Raising a lower bound with dressed operators: 7 electrons in 6 orbitals of MgCl at 4.40 Å

MgCl, with its nuclei 4.40 Å apart along z. We keep 7 electrons in 6 localized ROHF/cc-pVTZ orbitals of the doublet, and freeze the other 22. Filled in the mean field: 1 = pz(Cl), 2 = px(Cl), 3 = py(Cl). Half filled: 4 = s(Mg). Empty: 5 = py(Mg), 6 = pz(Mg).

Let a_p and b_p remove an up and a down electron from orbital p, and E_pq = a_p†a_q + b_p†b_q. Then H = Σ h_pq E_pq + ½ Σ (pq|rs) (E_pq E_rs − δ_qr E_ps) is defined by these rounded integrals, with h_pq = h_qp and (pq|rs) = (qp|rs) = (rs|pq). Any others are set to zero. That can drop small repulsion integrals, apart from their mean field, which we add to h. With that and the rounding, this H is only a model of the active space. Energies are in millihartree.
h11 = −2467, h22 = −2589, h33 = −2589, h44 = −1165, h55 = −955, h66 = −1134, h14 = −304, h16 = −237, h35 = 60, h46 = −197
(11|11) = 436, (11|22) = 416, (11|33) = 416, (11|44) = 144, (11|55) = 129, (11|66) = 170, (22|22) = 501, (22|33) = 446, (22|44) = 127, (22|55) = 114, (22|66) = 150, (33|33) = 501, (33|44) = 127, (33|55) = 114, (33|66) = 150, (44|44) = 301, (44|55) = 258, (44|66) = 250, (55|55) = 255, (55|66) = 224, (66|66) = 254
(12|12) = 25, (13|13) = 25, (14|14) = 26, (15|15) = 4, (16|16) = 22, (23|23) = 27, (26|26) = 2, (36|36) = 2, (45|45) = 52, (46|46) = 46, (56|56) = 15
(11|14) = 70, (11|16) = 52, (11|35) = −11, (11|46) = 39, (22|14) = 70, (22|16) = 54, (22|35) = −13, (22|46) = 35, (33|14) = 70, (33|16) = 54, (33|35) = −15, (33|46) = 35, (44|14) = −34, (44|16) = −15, (44|35) = 3, (44|46) = −18, (55|14) = −31, (55|16) = −20, (55|35) = 3, (66|14) = −22, (66|16) = −22, (66|35) = 2, (66|46) = 12
(12|24) = 6, (12|26) = 5, (13|34) = 6, (13|36) = 5, (14|16) = 19, (14|35) = −3, (14|46) = 7, (15|45) = −13, (15|56) = −4, (16|35) = −3, (16|46) = −8, (45|56) = 6

E₀ is the lowest energy of this finite-basis H for 7 electrons with total spin 1/2. ⟨H⟩ is linear in the moments γ_pq = ⟨E_pq⟩ and Γ(pq|rs) = ⟨E_pq E_rs⟩ − δ_qr γ_ps, the spin-free one- and two-electron reduced density matrices (RDMs). As H is real, we can take the state to be real, with γ_pq = γ_qp and Γ(pq|rs) = Γ(rs|pq) = Γ(qp|sr). Minimizing ⟨H⟩ over all values of the moments that meet a chosen set of necessary conditions is a semidefinite program, and gives a lower bound (the variational 2-RDM method, or bootstrap).

Our operators are the excitations E_pq, the triplet excitations M_pq = √6 b_p†a_q, the singlet pairs S_pq = b_q a_p + b_p a_q, the triplet pairs T_pq = √6 a_q a_p, the hole pairs S† and T†, and c_p = √2 a_p and c†. The square roots only clear fractions. Averaging a state over all directions of its spin leaves γ and Γ unchanged, so we always do so, for trial states too. Then γ and Γ determine the averages of our operators' products, through ⟨a_p†a_q⟩ = γ_pq/2, ⟨a_p†b_r†b_s a_q⟩ = [2Γ(pq|rs) + Γ(ps|rq)]/6 and ⟨a_p†a_r†a_s a_q⟩ = [Γ(pq|rs) − Γ(ps|rq)]/6, and the same with a and b exchanged.

The N-representability conditions that we impose are:
- Sum rules, two for the number of electrons and one for the total spin: Σ γ_pp = 7, Σ_r Γ(pq|rr) = 6γ_pq and Σ Γ(pq|qp) = −12.
- The square O†O has ⟨O†O⟩ ≥ 0 for every real combination O of the operators in a chosen basis, so that their moment matrix ⟨A†B⟩ is positive semidefinite. It has a block for each type of operator, and the constant 1 counts as type E. Complete blocks give the P (S, T), Q (S†, T†) and G (E, M) conditions.

For a cubic operator O, the three-body terms cancel in the anticommutator {O†, O} = O†O + OO†, which we take as its square. So ⟨{O†, O}⟩ ≥ 0 is one more condition on the same moments (Erdahl). Cubic operators in the basis get blocks of their own, with entries ⟨{A†, B}⟩. The blocks Ec and Ma hold the products E_pq c_r (spin 1/2) and M_pq a_r (spin 3/2), and if complete they give the T2 condition. Sc and Ta hold S_pq c_r (spin 1/2) and T_pq a_r (spin 3/2), and give T1. Not all are independent, as S_pq c_r + S_qr c_p + S_rp c_q = 0.

This H is small enough to diagonalize, so we do that first. To make a trial state, we take the main kets of the exact lowest state, and optimize and round their amplitudes. This trial state, which we don't normalize, gives an upper bound. In its kets, pq creates the singlet pair a_p†b_q† + a_q†b_p†, pp creates a_p†b_p†, and a lone p creates a_p†.
ψ = 500|11 22 33 4⟩ + 184|22 33 44 1⟩ + 60|22 33 46 1⟩ − 54|22 33 55 1⟩ + 38|22 33 44 6⟩ − 38|22 33 66 1⟩ − 35|22 33 66 4⟩ − 12|22 33 55 4⟩ + 9|14 22 33 6⟩ − 8|22 33 55 6⟩ − 7|22 35 44 1⟩ − 6|11 22 33 6⟩ + 2|16 22 35 4⟩ − 2|22 35 46 1⟩ − |22 35 44 6⟩
Its energy is U ≈ −9295.682, and its correlation energy, counted from its first ket, is 6.7. The orbitals hold 1.83, 2.00, 2.00, 1.10, 0.02 and 0.04 electrons, each rounded separately. By the gap we mean U minus the lower bound, and by a gain or loss a rise or fall of the lower bound. We also use E₀ to judge our progress and decide when to stop.

We start with every linear and quadratic operator in the basis. The bound is then −9298.212.

The solver's cost grows with the size of the moment matrix, so here we add dressed operators: fixed combinations of up to 6 terms, each of which takes only one row. To find candidates, we take the matrix that each cubic block would have if it were complete, as 1 − θ times its value at the minimizer plus θ times its value in ψ. We search it for small submatrices with a negative eigenvalue, and round the lowest eigenvectors of the most promising. There are three ways to use each: imposing only its own square, adding it to the basis as one operator, so that it can mix with the others in its block, and adding each of its terms separately. Each way includes the one before. At each step we try each candidate as one operator, and keep the one that gains most. Afterwards we compare the three ways for the winner and a random sample of the others. Choices are made before rounding, and ties or very near ties are broken arbitrarily. Gains, losses and computed bounds follow from the rounded gaps, so a very small gain or loss shows as zero. Moments, matrix entries, weights and other diagnostics are each rounded from unrounded values, so they can disagree in the last digits, or show as zero when small. Numbers are computed in floating point unless they are called proved. Proved bounds are rounded outwards, and the windows between them come from the printed numbers, as do percentages. By the minimizer we mean the optimal moments, taken near their analytic centre if they aren't unique.

The dual solution is a certificate: it writes ⟨H⟩ as the bound plus nonnegative terms, such as weighted squares. A term's slack is its value in ψ, so the slacks add up to the gap and show where the bound, or ψ, falls short. In a tight certificate, an operator's square can therefore have a large weight only if the operator nearly annihilates ψ. A certificate's split into squares isn't unique, so squares that we quote in different places can come from different splits. If a square averages to −v at the minimizer, forcing it up to zero should raise the bound by about kv²/2, where k is its stiffness. A new operator often gains more than that, since it allows other squares too. One extra solve gives the stiffness of every square: 1/k = gᵀ(∇²Φ)⁻¹g, where g is the gradient of that average with respect to the independent moments, and Φ = −μ Σ log det is the interior-point solver's barrier, summed over the blocks and scalar inequalities, at the central path's point with μ = gap/200.

Step 1. The gap is 2.530. We try 12 candidates, and show 5.
Slack in each block or other part of the certificate, leaving out any that rounds to zero: E 0.74, M 0.82, S 0.21, S† 0.72, T 0.01, T† 0.03.
Terms with most slack, taking at most one from each block: the square of S44† + 0.38 S35† − 0.27 S14† − 0.27 S16† + … with weight 13 has 0.7; the square of E44 − 0.66 E46 + 0.59 E55 − 0.89 + … with weight 25 has 0.5.
The minimizer has γ44 = 1.134 (1.104 in ψ). For A = S44c6, B = S14c6, C = S11c4 and D = S55c6,
⟨{A†, A}⟩ = 8 − 8γ44 − 4γ66 + 4Γ(44|44) + 4Γ(44|66) = −0.028
⟨{A†, B}⟩ = −4γ14 + 4Γ(14|44) + 2Γ(14|66) = 0.00, ⟨{B†, B}⟩ = 4 − 2γ11 − 2γ44 − 2γ66 + 2Γ(11|44) + Γ(11|66) + 2Γ(14|41) + Γ(44|66) = 0.07
⟨{A†, C}⟩ = −4Γ(14|16) = 0.30, ⟨{B†, C}⟩ = 2γ16 − 2Γ(11|16) + 2Γ(14|46) = −0.11, ⟨{C†, C}⟩ = 8 − 8γ11 − 4γ44 + 4Γ(11|11) + 4Γ(11|44) = 3.41
⟨{A†, D}⟩ = 4Γ(45|45) = −0.37, ⟨{B†, D}⟩ = 4Γ(15|45) = 0.50, ⟨{C†, D}⟩ = 0, ⟨{D†, D}⟩ = 8 − 8γ55 − 4γ66 + 4Γ(55|55) + 4Γ(55|66) = 7.69
So O = A − 0.3B − 0.1C + 0.1D has ⟨{O†, O}⟩ = −0.081, against 0.087 in ψ.
θ | O | ⟨{O†, O}⟩ | in ψ | k | kv²/2 | gain from its square | as one operator | as separate terms
0 | M61a6 − 0.5 M41a6 − 0.1 M14a6 + 0.1 M44a6 | −0.079 | 0.020 | 170 | 0.53 | 0.469 | 0.469 | 0.532
0 | M61a6 − 0.3 M41a6 − 0.1 M14a6 | −0.064 | 0.020 | 220 | 0.45 | 0.350 | 0.350 | 0.380
0 | M61a6 − 0.3 M41a6 | −0.043 | 0.033 | 270 | 0.25 | 0.164 | 0.164 | 0.169
0 | S44c6 − 0.3 S14c6 − 0.1 S11c4 + 0.1 S55c6 | −0.081 | 0.087 | 130 | 0.43 | 0.399 | 0.399 | 0.489
0 | T14a6 − 0.2 T13a5 − 0.2 T34a5 | −0.0049 | 0.032 | 130 | 0.002 | 0.001 | 0.001 | 0.002
We keep M61a6 − 0.5 M41a6 − 0.1 M14a6 + 0.1 M44a6.

Step 2. The gap is 2.061. We try 12 candidates, and show 5.
The minimizer has γ44 = 1.131 (1.104 in ψ). For A = S44c6, B = S14c6, C = S11c4 and D = S55c6,
⟨{A†, A}⟩ = 8 − 8γ44 − 4γ66 + 4Γ(44|44) + 4Γ(44|66) = 0.002
⟨{A†, B}⟩ = −4γ14 + 4Γ(14|44) + 2Γ(14|66) = 0.013, ⟨{B†, B}⟩ = 4 − 2γ11 − 2γ44 − 2γ66 + 2Γ(11|44) + Γ(11|66) + 2Γ(14|41) + Γ(44|66) = 0.10
⟨{A†, C}⟩ = −4Γ(14|16) = 0.25, ⟨{B†, C}⟩ = 2γ16 − 2Γ(11|16) + 2Γ(14|46) = −0.17, ⟨{C†, C}⟩ = 8 − 8γ11 − 4γ44 + 4Γ(11|11) + 4Γ(11|44) = 3.36
⟨{A†, D}⟩ = 4Γ(45|45) = −0.36, ⟨{B†, D}⟩ = 4Γ(15|45) = 0.48, ⟨{C†, D}⟩ = 0, ⟨{D†, D}⟩ = 8 − 8γ55 − 4γ66 + 4Γ(55|55) + 4Γ(55|66) = 7.69
So O = A − 0.4B − 0.1C + 0.1D has ⟨{O†, O}⟩ = −0.056, against 0.082 in ψ.
θ | O | ⟨{O†, O}⟩ | in ψ | k | kv²/2 | gain from its square | as one operator | as separate terms
0 | M41a6 − 0.9 M11a6 + 0.4 M11a4 + 0.4 M14a6 − 0.4 M44a6 − 0.1 M61a4 | −0.065 | 0.086 | 12 | 0.025 | 0.031 | 0.054 | 0.114
0 | M11a4 − 0.4 M11a6 − 0.35 M41a4 + 0.3 M14a6 − 0.14 M61a4 | −0.021 | 0.046 | 25 | 0.006 | 0.009 | 0.076 | 0.163
0.7 | M55a6 − 0.9 M64a6 + 0.7 M54a5 − 0.5 M61a6 + 0.05 M44a6 | −0.029 | 0.0058 | 170 | 0.071 | 0.081 | 0.082 | 0.100
0 | S44c5 − 0.3 S14c5 + 0.3 S55c3 + 0.2 S44c3 + 0.06 S66c5 | −0.060 | 0.054 | 120 | 0.22 | 0.256 | 0.256 | 0.303
0 | S44c6 − 0.4 S14c6 − 0.1 S11c4 + 0.1 S55c6 | −0.056 | 0.082 | 140 | 0.22 | 0.230 | 0.230 | 0.331
We keep S44c5 − 0.3 S14c5 + 0.3 S55c3 + 0.2 S44c3 + 0.06 S66c5. To see why S55c3 and S44c3 go together, note that S55c3|22 33 55 1⟩ = S44c3|22 33 44 1⟩. These kets have amplitudes −54 and 184 in ψ, so they cancel in S55c3 + 0.29 S44c3. Its square averages to 0.0042 in ψ, against 0.084 for S55c3 alone.

Step 3. The gap is 1.805. We try 12 candidates, and show 5.
The minimizer has γ11 = 1.802 (1.831 in ψ) and Γ(11|14) = −0.338 (−0.308 in ψ; coefficient 140 in ⟨H⟩, counting every term with this moment). For A = M11a4, B = M41a4, C = M14a6 and D = M61a4,
⟨{A†, A}⟩ = 3γ11 − 3Γ(11|11) − Γ(11|44) − 2Γ(14|41) = 0.479
⟨{A†, B}⟩ = 3γ14 − 3Γ(11|14) − 3Γ(14|44) = 1.019, ⟨{B†, B}⟩ = 3γ44 − Γ(11|44) − 2Γ(14|41) − 3Γ(44|44) = 2.526
⟨{A†, C}⟩ = 3Γ(11|16) + Γ(14|46) − Γ(16|44) = −0.419, ⟨{B†, C}⟩ = 3Γ(14|16) = −0.20, ⟨{C†, C}⟩ = 3γ11 − 2Γ(11|44) − 2Γ(11|66) − Γ(14|41) − Γ(16|61) + Γ(44|66) − Γ(46|64) = 2.45
⟨{A†, D}⟩ = 3γ16 − 3Γ(11|16) − Γ(14|46) − 2Γ(16|44) = 0.335, ⟨{B†, D}⟩ = 3γ46 − 2Γ(11|46) − Γ(14|61) − 3Γ(44|46) = −0.16, ⟨{C†, D}⟩ = 3Γ(16|16) = −0.40, ⟨{D†, D}⟩ = 3γ66 + Γ(11|44) − 2Γ(11|66) − Γ(14|41) − Γ(16|61) − 2Γ(44|66) − Γ(46|64) = 2.91
So O = A − 0.4B + 0.1C − 0.1D has ⟨{O†, O}⟩ = −0.018, against 0.040 in ψ.
θ | O | ⟨{O†, O}⟩ | in ψ | k | kv²/2 | gain from its square | as one operator | as separate terms
0 | E54c5 + 0.5 E55c4 | −0.0070 | 0.00075 | 5000 | 0.12 | 0.084 | 0.084 | 0.084
0 | M11a4 − 0.4 M41a4 + 0.1 M14a6 − 0.1 M61a4 | −0.018 | 0.040 | 28 | 0.005 | 0.005 | 0.106 | 0.134
0.7 | S11c5 − 0.5 S16c5 + 0.4 S44c5 + 0.34 S46c5 + 0.3 S14c5 + 0.1 S66c5 | −0.041 | 0.0014 | 43 | 0.036 | 0.033 | 0.114 | 0.366
0 | S44c5 + 0.6 S11c5 − 0.3 S14c5 + 0.1 S66c5 | −0.046 | 0.036 | 230 | 0.24 | 0.180 | 0.280 | 0.282
0 | S11c6 + 0.4 S14c6 − 0.3 S66c1 | −0.026 | 0.0026 | 150 | 0.051 | 0.085 | 0.085 | 0.099
We keep S44c5 + 0.6 S11c5 − 0.3 S14c5 + 0.1 S66c5.

Step 4. The gap is 1.525. We try 12 candidates, and show 4.
Slack by part: E 0.36, M 0.22, S 0.11, S† 0.05, T† 0.03, Ma 0.29, Sc 0.47.
Terms with most slack: the square of S44c5 + 0.35 S11c5 − 0.3 S14c5 + 0.12 S55c3 + … with weight 13 has 0.47; the square of M61a6 − 0.5 M41a6 − 0.1 M14a6 + 0.1 M44a6 with weight 14 has 0.29.
The minimizer has γ44 = 1.119 (1.104 in ψ) and γ66 = 0.056 (0.044 in ψ). For A = S44c6, B = S35c6, C = S11c4 and D = S55c6,
⟨{A†, A}⟩ = 8 − 8γ44 − 4γ66 + 4Γ(44|44) + 4Γ(44|66) = 0.018
⟨{A†, B}⟩ = 4Γ(34|54) = −0.015, ⟨{B†, B}⟩ = 4 − 2γ33 − 2γ55 − 2γ66 + 2Γ(33|55) + Γ(33|66) + 2Γ(35|53) + Γ(55|66) = 0.015
⟨{A†, C}⟩ = −4Γ(14|16) = 0.242, ⟨{B†, C}⟩ = 0, ⟨{C†, C}⟩ = 8 − 8γ11 − 4γ44 + 4Γ(11|11) + 4Γ(11|44) = 3.37
⟨{A†, D}⟩ = 4Γ(45|45) = −0.31, ⟨{B†, D}⟩ = −4γ35 + 4Γ(35|55) + 2Γ(35|66) = −0.08, ⟨{C†, D}⟩ = 0, ⟨{D†, D}⟩ = 8 − 8γ55 − 4γ66 + 4Γ(55|55) + 4Γ(55|66) = 7.70
So O = A + 0.5B − 0.1C + 0.05D has ⟨{O†, O}⟩ = −0.024, against 0.065 in ψ.
θ | O | ⟨{O†, O}⟩ | in ψ | k | kv²/2 | gain from its square | as one operator | as separate terms
0 | E54c5 + 0.5 E55c4 | −0.0077 | 0.00075 | 5100 | 0.15 | 0.110 | 0.110 | 0.110
0 | S44c6 + 0.5 S35c6 − 0.3 S14c6 − 0.1 S11c4 + 0.06 S55c6 | −0.033 | 0.061 | 110 | 0.060 | 0.092 | 0.092 | 0.109
0 | S44c6 + 0.5 S35c6 − 0.1 S11c4 + 0.05 S55c6 | −0.024 | 0.065 | 87 | 0.025 | 0.041 | 0.041 | 0.056
0.7 | S11c6 + 0.4 S14c6 − 0.24 S66c1 | −0.017 | 0.0011 | 190 | 0.027 | 0.053 | 0.053 | 0.053
We keep E54c5 + 0.5 E55c4.

Step 5. The gap is 1.415. We try 11 candidates, and show 4.
The minimizer has γ46 = 0.061 (0.049 in ψ; coefficient −394 in ⟨H⟩) and Γ(14|44) = −0.328 (−0.315 in ψ; coefficient −68 in ⟨H⟩). For A = M41a6, B = M61a6 and C = M44a6,
⟨{A†, A}⟩ = 3γ44 − 2Γ(11|44) + Γ(11|66) − Γ(14|41) − Γ(16|61) − 2Γ(44|66) − Γ(46|64) = 0.389
⟨{A†, B}⟩ = 3γ46 − 2Γ(11|46) − Γ(14|61) − 3Γ(46|66) = 0.143, ⟨{B†, B}⟩ = 3γ66 − Γ(11|66) − 2Γ(16|61) − 3Γ(66|66) = 0.070
⟨{A†, C}⟩ = −3Γ(14|44) + Γ(14|66) − Γ(16|64) = 0.987, ⟨{B†, C}⟩ = −2Γ(14|46) − Γ(16|44) = 0.308, ⟨{C†, C}⟩ = 3γ44 − 3Γ(44|44) − Γ(44|66) − 2Γ(46|64) = 2.51
So O = A − 0.5B − 0.32C has ⟨{O†, O}⟩ = −0.013, against 0.023 in ψ.
θ | O | ⟨{O†, O}⟩ | in ψ | k | kv²/2 | gain from its square | as one operator | as separate terms
0 | E56c5 + 0.5 E55c6 | −0.0051 | 0.00075 | 3300 | 0.043 | 0.045 | 0.067 | 0.067
0 | M41a6 − 0.5 M61a6 − 0.32 M44a6 | −0.013 | 0.023 | 83 | 0.007 | 0.014 | 0.092 | 0.096
0.7 | M51a5 + 0.4 M54a5 + 0.3 M55a6 − 0.1 M53a6 + 0.04 M31a5 | −0.0081 | 0.0012 | 420 | 0.014 | 0.023 | 0.069 | 0.081
0.7 | S11c6 + 0.4 S14c6 − 0.2 S66c1 | −0.021 | 0.0023 | 170 | 0.037 | 0.049 | 0.049 | 0.053
We keep M41a6 − 0.5 M61a6 − 0.32 M44a6.

Step 6. The gap is 1.323. We try 12 candidates, and show 5.
The minimizer has Γ(11|11) = 1.648 (1.681 in ψ) and γ66 = 0.055 (0.044 in ψ). For A = S11c6, B = S14c6 and C = S66c1,
⟨{A†, A}⟩ = 8 − 8γ11 − 4γ66 + 4Γ(11|11) + 4Γ(11|66) = 0.015
⟨{A†, B}⟩ = −4γ14 + 4Γ(11|14) + 2Γ(14|66) = −0.009, ⟨{B†, B}⟩ = 4 − 2γ11 − 2γ44 − 2γ66 + 2Γ(11|44) + Γ(11|66) + 2Γ(14|41) + Γ(44|66) = 0.04
⟨{A†, C}⟩ = 4γ16 − 4Γ(11|16) − 4Γ(16|66) = 0.111, ⟨{B†, C}⟩ = 2γ46 − 2Γ(11|46) − 2Γ(14|61) − 2Γ(46|66) = 0.07, ⟨{C†, C}⟩ = 8 − 4γ11 − 8γ66 + 4Γ(11|66) + 4Γ(66|66) = 0.58
So O = A + 0.4B − 0.2C has ⟨{O†, O}⟩ = −0.018, against 0.0023 in ψ.
θ | O | ⟨{O†, O}⟩ | in ψ | k | kv²/2 | gain from its square | as one operator | as separate terms
0 | M51a5 + 0.7 M54a5 − 0.4 M63a5 − 0.3 M53a6 | −0.020 | 0.0056 | 200 | 0.040 | 0.048 | 0.059 | 0.084
0 | M51a5 + 0.9 M54a5 − 0.9 M64a6 + 0.6 M55a6 − 0.4 M61a6 | −0.033 | 0.0090 | 82 | 0.045 | 0.050 | 0.094 | 0.105
0 | S11c6 + 0.4 S14c6 − 0.2 S66c1 | −0.018 | 0.0023 | 170 | 0.028 | 0.031 | 0.031 | 0.034
0.7 | S11c6 + 0.4 S14c6 − 0.24 S66c1 | −0.018 | 0.0011 | 170 | 0.028 | 0.034 | 0.034 | 0.034
0 | S44c6 + 0.5 S35c6 − 0.4 S14c6 − 0.1 S11c4 + 0.07 S55c6 | −0.034 | 0.061 | 71 | 0.041 | 0.055 | 0.055 | 0.073
We keep M51a5 + 0.9 M54a5 − 0.9 M64a6 + 0.6 M55a6 − 0.4 M61a6.

Step 7. The gap is 1.229. We try 9 candidates, and show 5.
The minimizer has γ44 = 1.118 (1.104 in ψ) and γ14 = −0.314 (−0.307 in ψ; coefficient −608 in ⟨H⟩). For A = T34a5 and B = T13a5,
⟨{A†, A}⟩ = 6 − 3γ33 − 3γ44 − 3γ55 + Γ(33|44) + Γ(33|55) − Γ(34|43) − Γ(35|53) + Γ(44|55) − Γ(45|54) = 0.0043
⟨{A†, B}⟩ = 3γ14 + Γ(13|34) − Γ(14|33) − Γ(14|55) + Γ(15|54) = −0.0088, ⟨{B†, B}⟩ = 6 − 3γ11 − 3γ33 − 3γ55 + Γ(11|33) + Γ(11|55) − Γ(13|31) − Γ(15|51) + Γ(33|55) − Γ(35|53) = 0.0131
So O = A + 0.6B has ⟨{O†, O}⟩ = −0.0015, against 0.0042 in ψ.
θ | O | ⟨{O†, O}⟩ | in ψ | k | kv²/2 | gain from its square | as one operator | as separate terms
0.7 | M51a5 + 0.9 M54a5 − 0.4 M63a5 − 0.3 M53a6 + 0.2 M43a5 | −0.019 | 0.0029 | 130 | 0.023 | 0.025 | 0.029 | 0.078
0.7 | S11c6 + 0.4 S14c6 − 0.15 S66c1 − 0.04 S66c4 | −0.021 | 0.0009 | 150 | 0.033 | 0.037 | 0.037 | 0.038
0 | S44c6 + 0.5 S35c6 − 0.4 S14c6 − 0.1 S11c4 + 0.07 S55c6 | −0.033 | 0.061 | 63 | 0.034 | 0.034 | 0.034 | 0.047
0 | T34a5 + 0.6 T13a5 − 0.2 T35a6 | −0.0020 | 0.0036 | 140 | <0.001 | 0.001 | 0.001 | 0.001
0 | T34a5 + 0.6 T13a5 | −0.0015 | 0.0042 | 160 | <0.001 | 0.000 | 0.000 | 0.000
We keep S11c6 + 0.4 S14c6 − 0.15 S66c1 − 0.04 S66c4.

Step 8. The gap is 1.192. We try 11 candidates, and show 5.
The minimizer has γ44 = 1.120 (1.104 in ψ) and γ66 = 0.056 (0.044 in ψ). For A = S44c6, B = S44c1, C = S55c1 and D = S55c6,
⟨{A†, A}⟩ = 8 − 8γ44 − 4γ66 + 4Γ(44|44) + 4Γ(44|66) = −0.005
⟨{A†, B}⟩ = −4γ16 + 4Γ(16|44) = 0.094, ⟨{B†, B}⟩ = 8 − 4γ11 − 8γ44 + 4Γ(11|44) + 4Γ(44|44) = 0.58
⟨{A†, C}⟩ = 0, ⟨{B†, C}⟩ = 4Γ(45|45) = −0.29, ⟨{C†, C}⟩ = 8 − 4γ11 − 8γ55 + 4Γ(11|55) + 4Γ(55|55) = 0.72
⟨{A†, D}⟩ = 4Γ(45|45) = −0.29, ⟨{B†, D}⟩ = 0, ⟨{C†, D}⟩ = −4γ16 + 4Γ(16|55) = 0.34, ⟨{D†, D}⟩ = 8 − 8γ55 − 4γ66 + 4Γ(55|55) + 4Γ(55|66) = 7.72
So O = A − 0.2B − 0.1C + 0.04D has ⟨{O†, O}⟩ = −0.037, against 0.067 in ψ.
θ | O | ⟨{O†, O}⟩ | in ψ | k | kv²/2 | gain from its square | as one operator | as separate terms
0 | E56c6 + 0.6 E41c5 − 0.5 E44c5 + 0.5 E54c4 + 0.4 E33c5 + 0.15 E51c1 | −0.018 | 0.027 | 300 | 0.049 | 0.040 | 0.040 | 0.085
0 | S44c6 − 0.1 S11c4 | −0.022 | 0.081 | 46 | 0.011 | 0.010 | 0.025 | 0.033
0 | S44c6 + 0.3 S35c6 − 0.1 S11c4 + 0.04 S55c6 | −0.042 | 0.067 | 59 | 0.052 | 0.040 | 0.049 | 0.068
0.7 | S16c5 − 0.4 S44c5 − 0.4 S46c5 − 0.3 S14c5 − 0.06 S66c5 + 0.02 S14c3 | −0.013 | 0.0013 | 130 | 0.011 | 0.011 | 0.012 | 0.032
0 | S44c6 − 0.2 S44c1 − 0.1 S55c1 + 0.04 S55c6 | −0.037 | 0.067 | 47 | 0.032 | 0.031 | 0.047 | 0.049
We keep S44c6 + 0.3 S35c6 − 0.1 S11c4 + 0.04 S55c6. Since S35c6 takes an electron from the nearly empty py(Mg), and its adjoint puts an electron into the nearly full py(Cl), both nearly annihilate ψ, and its square averages to only 0.0024 there.

Step 9. The gap is 1.143. We try 12 candidates, and show 5.
Slack by part: E 0.16, M 0.16, S 0.06, S† 0.03, T 0.01, T† 0.02, Ec 0.02, Ma 0.13, Sc 0.55.
Terms with most slack: the square of S44c5 + 0.37 S11c5 − 0.3 S14c5 + 0.11 S55c3 + … with weight 11 has 0.41; the square of M61a6 − 0.75 M41a6 − 0.37 M51a5 − 0.33 M54a5 + … with weight 8.2 has 0.13; the square of M16 + 0.5 M55 − 0.38 M46 − 0.15 M11 + … with weight 13 has 0.11.
θ | O | ⟨{O†, O}⟩ | in ψ | k | kv²/2 | gain from its square | as one operator | as separate terms
0 | E44c6 − 0.9 E41c6 − 0.68 E11c6 + 0.5 E14c6 + 0.22 E41c1 − 0.06 E46c6 | −0.0031 | 0.054 | 41 | <0.001 | 0.001 | 0.006 | 0.006
0 | M53a5 − 0.5 M54a6 − 0.5 M64a5 − 0.3 M41a5 + 0.1 M44a5 − 0.1 M61a5 | −0.013 | 0.011 | 97 | 0.008 | 0.004 | 0.004 | 0.018
0.7 | M53a5 − 0.2 M54a6 − 0.2 M64a5 − 0.1 M51a6 − 0.1 M61a5 + 0.1 M65a6 | −0.0077 | 0.00051 | 270 | 0.008 | 0.005 | 0.005 | 0.012
0 | M51a5 − 0.7 M63a5 − 0.6 M53a6 + 0.6 M54a5 + 0.4 M43a5 | −0.019 | 0.012 | 76 | 0.014 | 0.012 | 0.023 | 0.053
0 | S44c6 − 0.7 S14c6 + 0.4 S35c6 − 0.3 S44c1 + 0.1 S55c6 − 0.05 S55c4 | −0.030 | 0.063 | 110 | 0.050 | 0.052 | 0.053 | 0.067
We keep S44c6 − 0.7 S14c6 + 0.4 S35c6 − 0.3 S44c1 + 0.1 S55c6 − 0.05 S55c4.

Step 10. The gap is 1.090. We try 7 candidates, and show 5.
The minimizer has γ44 = 1.117 (1.104 in ψ) and Γ(14|44) = −0.325 (−0.315 in ψ; coefficient −68 in ⟨H⟩). For A = S44c5, B = S66c3, C = S14c5 and D = S14c3,
⟨{A†, A}⟩ = 8 − 8γ44 − 4γ55 + 4Γ(44|44) + 4Γ(44|55) = 0.015
⟨{A†, B}⟩ = 0, ⟨{B†, B}⟩ = 8 − 4γ33 − 8γ66 + 4Γ(33|66) + 4Γ(66|66) = 0.121
⟨{A†, C}⟩ = −4γ14 + 4Γ(14|44) + 2Γ(14|55) = −0.022, ⟨{B†, C}⟩ = 0, ⟨{C†, C}⟩ = 4 − 2γ11 − 2γ44 − 2γ55 + 2Γ(11|44) + Γ(11|55) + 2Γ(14|41) + Γ(44|55) = 0.050
⟨{A†, D}⟩ = 2Γ(14|35) = 0.087, ⟨{B†, D}⟩ = 4Γ(16|46) = 0.438, ⟨{C†, D}⟩ = −2γ35 + Γ(11|35) + Γ(35|44) = 0.031, ⟨{D†, D}⟩ = 4 − 2γ11 − 2γ33 − 2γ44 + Γ(11|33) + 2Γ(11|44) + 2Γ(14|41) + Γ(33|44) = 1.93
So O = A + 0.6B + 0.5C − 0.2D has ⟨{O†, O}⟩ = −0.020, against 0.031 in ψ.
θ | O | ⟨{O†, O}⟩ | in ψ | k | kv²/2 | gain from its square | as one operator | as separate terms
0 | S44c5 + 0.6 S66c3 + 0.3 S55c3 − 0.2 S14c3 − 0.1 S16c5 + 0.05 S66c5 | −0.024 | 0.028 | 150 | 0.043 | 0.060 | 0.094 | 0.118
0.7 | S16c5 − 0.5 S14c5 − 0.4 S44c5 − 0.4 S46c5 − 0.05 S66c5 + 0.02 S14c3 | −0.012 | 0.0007 | 190 | 0.014 | 0.031 | 0.040 | 0.059
0 | S44c5 + 0.6 S66c3 − 0.5 S11c5 − 0.2 S14c3 − 0.1 S46c5 | −0.023 | 0.041 | 93 | 0.025 | 0.031 | 0.056 | 0.097
0 | S44c5 + 0.6 S66c3 + 0.4 S14c5 + 0.4 S55c3 − 0.3 S14c3 | −0.025 | 0.036 | 63 | 0.020 | 0.029 | 0.088 | 0.115
0 | S44c5 + 0.6 S66c3 + 0.5 S14c5 − 0.2 S14c3 | −0.020 | 0.031 | 77 | 0.015 | 0.023 | 0.071 | 0.100
We keep S44c5 + 0.6 S66c3 + 0.3 S55c3 − 0.2 S14c3 − 0.1 S16c5 + 0.05 S66c5. Note that S66c3|22 33 66 1⟩ = −2 S14c3|11 22 33 4⟩. These kets have amplitudes −38 and 500 in ψ, so they cancel in S66c3 − 0.15 S14c3. Its square averages to 0.014 in ψ, against 0.073 for S66c3 alone.

Step 11. The gap is 0.996. We try 10 candidates, and show 5.
θ | O | ⟨{O†, O}⟩ | in ψ | k | kv²/2 | gain from its square | as one operator | as separate terms
0 | M41a6 − M61a6 + 0.4 M11a4 − 0.3 M44a6 − 0.15 M41a4 + 0.13 M14a6 | −0.010 | 0.027 | 200 | 0.010 | 0.011 | 0.039 | 0.060
0.7 | M53a5 + 0.1 M33a5 | −0.0020 | 0 | 680 | 0.001 | 0.003 | 0.003 | 0.003
0 | S11c5 + 0.4 S14c5 + 0.2 S16c3 + 0.2 S46c5 + 0.05 S66c5 | −0.014 | 0.0024 | 85 | 0.008 | 0.008 | 0.008 | 0.026
0.7 | S11c5 + 0.4 S14c5 + 0.2 S46c5 + 0.1 S16c3 + 0.1 S44c5 + 0.05 S66c5 | −0.013 | 0.0009 | 84 | 0.007 | 0.007 | 0.007 | 0.026
0 | S11c5 + 0.4 S14c5 + 0.2 S46c5 + 0.05 S66c5 | −0.011 | 0.0012 | 87 | 0.005 | 0.005 | 0.006 | 0.016
We keep M41a6 − M61a6 + 0.4 M11a4 − 0.3 M44a6 − 0.15 M41a4 + 0.13 M14a6. Note that M11a4|22 33 44 1⟩ = M41a4|11 22 33 4⟩. These kets have amplitudes 184 and 500 in ψ, so they cancel in M11a4 − 0.37 M41a4. Its square averages to 0.12 in ψ, against 0.46 for M11a4 alone.

Step 12. The gap is 0.957. We try 10 candidates, and show 5.
θ | O | ⟨{O†, O}⟩ | in ψ | k | kv²/2 | gain from its square | as one operator | as separate terms
0.7 | M53a5 + 0.1 M33a5 | −0.0022 | 0 | 790 | 0.002 | 0.004 | 0.004 | 0.004
0 | M51a5 − 0.1 M53a6 + 0.06 M31a5 | −0.0027 | 0.0015 | 990 | 0.004 | 0.004 | 0.004 | 0.010
0 | M51a5 + 0.1 M63a5 + 0.06 M31a5 | −0.0021 | 0.0016 | 1000 | 0.002 | 0.003 | 0.003 | 0.007
0 | S11c5 + 0.4 S14c5 + 0.2 S46c5 + 0.05 S66c5 | −0.0064 | 0.0012 | 97 | 0.002 | 0.002 | 0.003 | 0.026
0 | S11c5 + 0.9 S14c5 − 0.5 S44c5 + 0.3 S16c3 + 0.3 S46c5 | −0.010 | 0.025 | 50 | 0.003 | 0.003 | 0.011 | 0.040
We keep S11c5 + 0.9 S14c5 − 0.5 S44c5 + 0.3 S16c3 + 0.3 S46c5. Note that (S11c5)†|22 33 44 6⟩ = −2 (S46c5)†|11 22 33 4⟩. These kets have amplitudes 38 and 500 in ψ, so they cancel in the adjoint of S11c5 + 0.15 S46c5. Its square averages to 0.034 in ψ, against 0.072 for S11c5 alone.

Step 13. The gap is 0.946. We try 10 candidates, and show 6.
θ | O | ⟨{O†, O}⟩ | in ψ | k | kv²/2 | gain from its square | as one operator | as separate terms
0 | M61a5 + 0.7 M51a6 + 0.4 M54a6 − 0.1 M44a5 − 0.08 M14a5 + 0.07 M15a6 | −0.0072 | 0.011 | 190 | 0.005 | 0.007 | 0.007 | 0.007
0 | M54a5 + 0.6 M51a5 − 0.2 M43a5 | −0.0040 | 0.0016 | 450 | 0.004 | 0.005 | 0.006 | 0.011
0 | M54a5 − 0.2 M43a5 | −0.0022 | 0.00084 | 900 | 0.002 | 0.006 | 0.006 | 0.009
0 | S16c5 − 0.6 S44c5 − 0.4 S11c5 − 0.4 S46c5 − 0.1 S66c5 + 0.04 S14c3 | −0.010 | 0.0033 | 110 | 0.006 | 0.008 | 0.015 | 0.045
0.7 | S16c5 − 0.4 S46c5 − 0.36 S11c5 − 0.34 S44c5 + 0.1 S66c3 − 0.09 S66c5 | −0.0073 | 0.0010 | 170 | 0.005 | 0.006 | 0.015 | 0.043
0.7 | S16c5 − 0.36 S46c5 − 0.3 S44c5 + 0.1 S66c3 − 0.07 S66c5 | −0.0058 | 0.00067 | 260 | 0.004 | 0.005 | 0.012 | 0.036
We keep S16c5 − 0.6 S44c5 − 0.4 S11c5 − 0.4 S46c5 − 0.1 S66c5 + 0.04 S14c3. Note that (S16c5)†|22 33 44 1⟩ = (S46c5)†|11 22 33 4⟩. These kets have amplitudes 184 and 500 in ψ, so they cancel in the adjoint of S16c5 − 0.37 S46c5. Its square averages to 0.031 in ψ, against 0.27 for S16c5 alone.

Step 14. The gap is 0.931. We try 7 candidates, and show 4.
θ | O | ⟨{O†, O}⟩ | in ψ | k | kv²/2 | gain from its square | as one operator | as separate terms
0 | M51a5 − 0.1 M53a6 + 0.06 M31a5 | −0.0031 | 0.0015 | 930 | 0.004 | 0.009 | 0.010 | 0.017
0 | M54a5 − 0.2 M43a5 | −0.0021 | 0.00084 | 920 | 0.002 | 0.005 | 0.006 | 0.010
0 | M61a5 + 0.7 M51a6 + 0.4 M54a6 − 0.1 M44a5 − 0.07 M14a5 + 0.07 M15a6 | −0.0077 | 0.011 | 190 | 0.006 | 0.007 | 0.007 | 0.008
0 | S14c6 − S44c6 − 0.7 S35c6 + 0.3 S44c1 − 0.1 S55c6 + 0.05 S55c4 | −0.010 | 0.054 | 280 | 0.014 | 0.020 | 0.021 | 0.032
We keep S14c6 − S44c6 − 0.7 S35c6 + 0.3 S44c1 − 0.1 S55c6 + 0.05 S55c4.

With 14 dressed operators, the bound is −9296.592 and the gap is 0.910. We stop here to keep the program small. The operators' squares alone would leave a gap of 1.116, and their separate terms (33 operators) would leave 0.824.
For comparison, a greedy search with up to 14 plain operators, which also adds many operators at once and prunes them, picks these, with the gap after each: M64a6 → 2.362; S11c4, S14c6, S44c6 and S55c6 → 1.966; S11c6 and S66c4 → 1.746; S44c5 and S66c5 → 1.579; S11c5 → 1.516; S44c3 and S66c3 → 1.400; M41a6 and M61a6 → 1.336.

Completing every cubic block would leave a gap of 0.094.

The sum-of-squares certificate for the conditions that we chose, rounded to rational numbers and verified in exact arithmetic, proves E₀ ≥ −9296.592. These are some of its main squares:
weight | operator | slack
70 | S11† + 0.55 S14† + 0.39 S16† + 0.08 S44† + … | 0.02
60 | S55 + 0.2 S44 − 0.08 S14 + 0.04 S66 + … | 0.01
58 | S46 − 0.29 S44 − 0.23 S16 − 0.16 S66 + … | 0.005
38 | E16 − 0.23 E55 − 0.2 E44 + 0.15 + … | 0.06
18 | S66 − 0.49 S16 + 0.3 S44 + 0.05 S11 + … | 0.03
16 | M16 − 0.44 M46 + 0.38 M55 − 0.14 M11 + … | 0.10
Since S55 takes an electron from the nearly empty py(Mg), it nearly annihilates ψ, and its square averages to only 0.042 there.

With the trial state, we have proved −9296.592 ≤ E₀ ≤ −9295.682, a window of 0.910, or 14% of ψ's correlation energy. Our earlier diagonalization gave E₀ ≈ −9295.714, so the lower bound is off by 0.878 and the upper by 0.032.